Frustrating spins 1/2 on a cuboctahedron

All 12 sites have spin s = 1/2. H = Σ J Sᵢ·Sⱼ over 24 bonds:
J = 1 on 1–2, 1–6, 1–7, 2–3, 2–8, 3–4, 4–5, 4–10, 5–6, 5–11, 7–8, 7–12, 8–9, 9–10, 10–11, 11–12
J = x on 1–3, 2–9, 3–5, 4–9, 6–7, 6–11, 8–12, 10–12
As x rises from 0, bound the first point x* at which the ground state's total spin changes.

Bounds are rounded outwards (lower ones down, upper ones up), and the intercepts and slopes of the states' lines are rounded up.

Write H = A + xB. For x ≤ 0, Lieb–Mattis applies to the sublattices {1,3,5,8,10,12} and {2,4,6,7,9,11}, of spins 6×1/2 = 3 and 6×1/2 = 3, so S = 0. Let E be the lowest energy with S = 0, and F that of the other 6 sectors. Certified diagonalization (<0.1 s) gives, at x = 0:
S | multiplets | energy ≥ | slope ⟨B⟩ ≤
0 | 132 | −6.353 | 1.537
1 | 297 | −5.862 | 1.545
2 | 275 | −4.931 | 1.407
3 | 154 | −3.333 | 1.613
The 3 sectors left out have energy ≥ −1.343.

Split B into solvable pieces, with S(…) summing spins:
  S₃·S(1,5) ≥ −(1/2)×(1 + 1) = −1; likewise S₆·S(7,11), S₉·S(2,4) and S₁₂·S(8,10)
So B ≥ −4×1 = −4. By Weyl, F ≥ −5.862 − 4x while E's state at x = 0 gives E ≤ −6.352 + 1.537x, so x* ≥ 0.49/5.537 ≥ 0.0884.

E and F are concave, so they lie above their chords and below their states' lines ⟨A⟩ + x⟨B⟩. The spin holds while one of E's lines is under F's chords, and has changed once one of F's lines is under E's chords.
x = 2: E ≥ −9.089 with line −1.264 − 3.911x, and F ≥ −8.643 (S = 1) with line −0.834 − 3.903x.
  −6.352 + 1.537x minus F's chord is −0.49 at 0 and 5.365 at 2, so x* ≥ 2×0.49/5.855 ≥ 0.16.
x = 1: E ≥ −5.445 with line −3.629 − 1.814x, and F ≥ −5.063 (S = 1) with line −2.737 − 2.324x.
  −6.352 + 1.537x minus F's chord is −0.49 at 0 and 0.248 at 1, so x* ≥ 1×0.49/0.738 ≥ 0.66.
x = 0.5: E ≥ −5.661 with line −6.25 + 1.18x, and F ≥ −5.161 (S = 1) with line −5.764 + 1.208x.
  [0.5, 1] is safe: at worst, where two of E's lines meet at 2.621/2.994, −5.217 < −5.088.
  [1, 2] is safe: at worst, where two of E's lines meet at 2.365/2.097, −5.674 < −5.521.

So S = 0 for every x up to 2, and x* is larger, if it exists. Classical spins start to cant near 0.500. Further diagonalization finds a ground state with S = 0 at x = 3, 5 and 10.